The magnetization curve of the spin-½ Heisenberg diamond chain

Each cell n ∈ ℤ has spins aₙ, bₙ and cₙ of length ½ (ħ = 1), and

H = H₀ − h Sᶻ_total, with H₀ = Σₙ [aₙ·bₙ + aₙ·cₙ + bₙ·aₙ₊₁ + cₙ·aₙ₊₁ + 0.5 bₙ·cₙ].

Bound M, the ground state's Sᶻ per cell, for h ≥ 0.

Bounds on energies, M and h are rounded outwards (lower ones down, upper ones up). Widths come from the printed bounds.

Let e(h) be the ground-state energy per cell. At h = 1.75, the translates of

K = a₁·b₁ + a₁·c₁ + b₁·a₂ + c₁·a₂ + 0.5 b₁·c₁ − 0.875 aᶻ₁ − 0.875 aᶻ₂ − 1.75 bᶻ₁ − 1.75 cᶻ₁

add up to H. The sectors of K begin at 3.75 for total Sᶻ = −2 (1 state), 0.346 for −1 (4), −2.264 for 0 (6), −(19 + √305)/16 ≈ −2.27902 for 1 (4) and −1.5 for 2 (1). So e(1.75) ≥ −2.280.

Below, L ≤ e comes in the same way from clusters of up to ten spins, with the best added operator that cancels between translates. These are separate certificates, which are not printed, and L(1.75) = −2.2065 improves on the bound from K. A matrix-product state with ⟨H₀⟩ ≤ ε and magnetization m (both rounded safely) gives e ≤ U = ε − hm, rounded up. Reversing all spins shows that M ≥ 0 for h > 0. A ground state at h is a trial state at h′, so (h′ − h)M ≤ U(h) − L(h′), and the best h′ on each side gives the last column. A cluster certificate proves M = 1.5 for h > 3.001.

h | ε | m | U | L | proved M
0 | −1.329 | 0.5 | −1.329 | −1.3326 | within ±0.51
0.25 | −1.329 | 0.5 | −1.454 | −1.4564 | 0.485 to 0.502
0.5 | −1.329 | 0.5 | −1.579 | −1.5813 | 0.4928 to 0.5020
0.75 | −1.329 | 0.5 | −1.704 | −1.7063 | 0.4952 to 0.5025
1 | −1.329 | 0.5 | −1.829 | −1.8313 | 0.4968 to 0.5034
1.25 | −1.329 | 0.5 | −1.954 | −1.9564 | 0.4976 to 0.5050
1.5 | −1.329 | 0.5 | −2.079 | −2.0814 | 0.498 to 0.510
1.75 | −1.329 | 0.5 | −2.204 | −2.2065 | 0.49 to 0.74
2 | −0.8892 | 0.7388 | −2.3668 | −2.387 | 0.64 to 0.88
2.25 | −0.6274 | 0.8622 | −2.5673 | −2.586 | 0.72 to 1.02
2.5 | −0.3367 | 0.9845 | −2.7979 | −2.82 | 0.84 to 1.11
2.75 | 0.0547 | 1.1332 | −3.0616 | −3.073 | 0.96 to 1.26
3 | 1.12501 | 1.5 | −3.37499 | −3.37501 | 1.20 to 1.5
3.25 | 1.125 | 1.5 | −3.75 | −3.75 | 1.5

The trial energy −1.329 − 0.5h exceeds L(0) by at most 0.0036 and L(1.75) by at most 0.0025, so 0.5 − 0.0036/h ≤ M ≤ 0.5 + 0.0025/(1.75 − h) in between. For 0.4375 ≤ h ≤ 1.3125, this keeps M within 0.491 to 0.506, where 1/2 is 1/3 of saturation. The trial state at h = 0 has, averaged over n, ⟨aᶻₙ⟩ = −0.292, ⟨bᶻₙ⟩ = 0.396, ⟨cᶻₙ⟩ = 0.396, ⟨aₙ·bₙ⟩ = −0.363, ⟨aₙ·cₙ⟩ = −0.363, ⟨bₙ·aₙ₊₁⟩ = −0.363, ⟨cₙ·aₙ₊₁⟩ = −0.363 and ⟨bₙ·cₙ⟩ = 0.250.

At h = 1, the rows 0.25 and 1.75 give (−1.4564 + 1.829)/0.75 ≤ M ≤ (−1.829 + 2.2065)/0.75. That interval depends on the cluster (a run of sites in the order a₁, b₁, c₁, a₂, …) as follows.

best of up to three clusters of each length, by the sum of both L | L(0.25) | L(1.75) | M(1) | width, as a part of saturation | time
a₁…a₂ | −1.886 | −2.28 | 0 to 0.61 | 41% | 0.06 s
a₁…b₂ | −1.737 | −2.267 | 0.12 to 0.59 | 31% | 0.1 s
a₁…c₂ | −1.50001 | −2.252 | 0.43 to 0.57 | 9.3% | 0.1 s
a₁…a₃ | −1.479 | −2.23 | 0.466 to 0.535 | 4.6% | 0.2 s
a₁…b₃ | −1.471 | −2.219 | 0.477 to 0.520 | 2.9% | 0.6 s
a₁…c₃ | −1.4626 | −2.2126 | 0.488 to 0.512 | 1.6% | 2 s
first table (up to 10 spins) | −1.4564 | −2.2065 | 0.4968 to 0.5034 | 0.44% | 11 s

The rounded table can't prove an exactly flat plateau, but it limits how wide one can be. A state of magnetization M has ⟨H₀⟩ ≥ L + hM for every row of the first table. To be a ground state it must lie at or below every trial energy, which is possible only between the fields listed here for chosen values of M.

M | ⟨H₀⟩ ≥ | lowest h | highest h
0 | −1.3326 | 0 | (−1.329 + 1.3326)/0.5 ≤ 0.01
1/2 | −1.3313 | 0 | (−0.8892 + 1.3313)/(0.7388 − 0.5) ≤ 1.86
1 | −0.32 | (−0.32 + 0.6274)/(1 − 0.8622) ≥ 2.23 | (0.0547 + 0.32)/(1.1332 − 1) ≤ 2.82